Bosons at fillings 2/3, 1 and 6 of the lowest Landau level, with V₀ = 1 and V₆ = 0.2

Spinless bosons on the infinite plane are confined to the lowest Landau level, with ν particles per flux quantum. A pair with relative angular momentum m costs Vₘ, with V₀ = 1 and V₆ = 0.2, and all others zero. We bound e, the least energy per particle, in this projected model.

Bounds are rounded outwards: lower ones down, and upper ones (the trial states' energies) up. Gaps and percentages come from the printed numbers.

The guiding centres Rⱼ have a structure factor s = ⟨|Σⱼ exp(ik·Rⱼ)|²⟩/N ≥ 0, averaged over angles and without the mean density's peak. Write x = k² and [f] = ∫s f exp(−x/2) dx. A particle has on average aₘ = 2ν − 2(−1)ᵐ + [Lₘ] ≥ 0 partners of relative angular momentum m, with Laguerre's Lₘ(x). The statistics make aₘ = 0 for odd m. With U = L₀ + 0.2L₆ = 6/5 − (6/5)x + (3/2)x² − (2/3)x³ + (1/8)x⁴ − (1/100)x⁵ + (1/3600)x⁶, e = ½ΣVₘaₘ = 1.2ν − 1.2 + [U]/2. Since s ≥ 0, any W ≤ U has [W] ≤ [U]. A certificate is a W whose moment the constraints bound from below. Interval arithmetic proves each inequality for all x > 0.

ν = 2/3. No short certificate was found that gains much.

ν = 1.
W = −0.218L₁ + 0.035L₃ + 0.021L₄ + 0.008L₅ + 0.2L₆ = 0.046 − 1.211x + 3.311x²/2 − 4.199x³/6 + 3.061x⁴/24 − 1.208x⁵/120 + 0.2x⁶/720 ≤ U

x | 0.5 | 1 | 2 | 4 | 6.5 | 10 | 14
U | 0.899 | 0.949 | 1.164 | 0.631 | 1.745 | 0.311 | −35.64
W | −0.225 | −0.092 | 0.384 | 0.381 | 1.745 | 0.180 | −35.69

So [W] = 0.792 − 0.092ν + 0.021a₄ + 0.2a₆, and e ≥ 0.35.

ν = 6.
W = −0.19L₁ + 0.03L₃ + 0.18L₆ = 0.02 − 0.98x + 2.79x²/2 − 3.63x³/6 + 2.7x⁴/24 − 1.08x⁵/120 + 0.18x⁶/720 ≤ U

x | 0.5 | 1 | 2 | 4 | 6.2 | 13.3
U | 0.899 | 0.949 | 1.164 | 0.631 | 1.403 | −30.70
W | −0.190 | −0.066 | 0.328 | 0.308 | 1.361 | −31.16

So [W] = 0.68 − 0.04ν + 0.18a₆, and e ≥ 6 + 0.22 = 6.22.

From above, a condensate with one vortex in each cell of area 2π has e = νΣU(G²) exp(−G²/2), over all reciprocal vectors. The triangular lattice's first shells, of six each, have G² = 4π/√3 times 1, 3 and 4, where U = 2.685, 2551 and 33690. The table sums all shells, unrounded, and its rectangular lattice is the best of 93 shapes tried. Laughlin's 1/p state has aₘ = 0 for m < p, so its energy is at most the largest that the constraints then allow.

State | ν = 2/3 | ν = 1 | ν = 6
triangular vortex lattice | 1.345 | 2.02 | 12.11
square vortex lattice | 1.003 | 1.51 | 9.03
rectangular vortex lattice, sides 1 : √2.5 | 0.921 | 1.39 | 8.29
domains of Laughlin's 1/2 and a vortex lattice | 0.945 (lattice at ν = 3/4) | 1.55 (lattice at ν = 5/4) | –

Optimized lower bounds follow, first from the pair constraints up to a given m, and last with one group of them left out.

Constraints | ν = 2/3 | ν = 1 | ν = 6 | Time
m ≤ 6 | 0 | 0.35 | 6.29 | 0.03 s
m ≤ 7 | 0 | 0.35 | 6.29 | 0.03 s
m ≤ 11 | 0 | 0.37 | 6.41 | 0.03 s
m ≤ 15 | 0 | 0.38 | 6.41 | 0.04 s
m ≤ 19 | 0 | 0.38 | 6.43 | 0.05 s
m ≤ 19 without the statistics' zeros | 0 | 0 | 5.02 | –
m ≤ 19 without aₘ ≥ 0 | −0.536 | −0.17 | 5.43 | –

With gaps relative to the best trial energy:
At ν = 2/3, 0 ≤ e ≤ 0.921 (100%); these constraints give only the trivial lower bound.
At ν = 1, 0.38 ≤ e ≤ 1.39 (73%).
At ν = 6, 6.43 ≤ e ≤ 8.29 (22%).

The first amplitudes at the relaxations' optima are uncertified, and 0 means under 0.0005. They're left out for ν = 2/3.

m | 0 | 2 | 4 | 6
ν = 1: aₘ with pair constraints | 0.77 | 6.82 | 2.27 | 0
in the best trial state | 2.59 | 4.04 | 6.20 | 0.87
ν = 6: aₘ with pair constraints | 12.86 | 32.34 | 23.64 | 0
in the best trial state | 15.51 | 24.26 | 37.18 | 5.24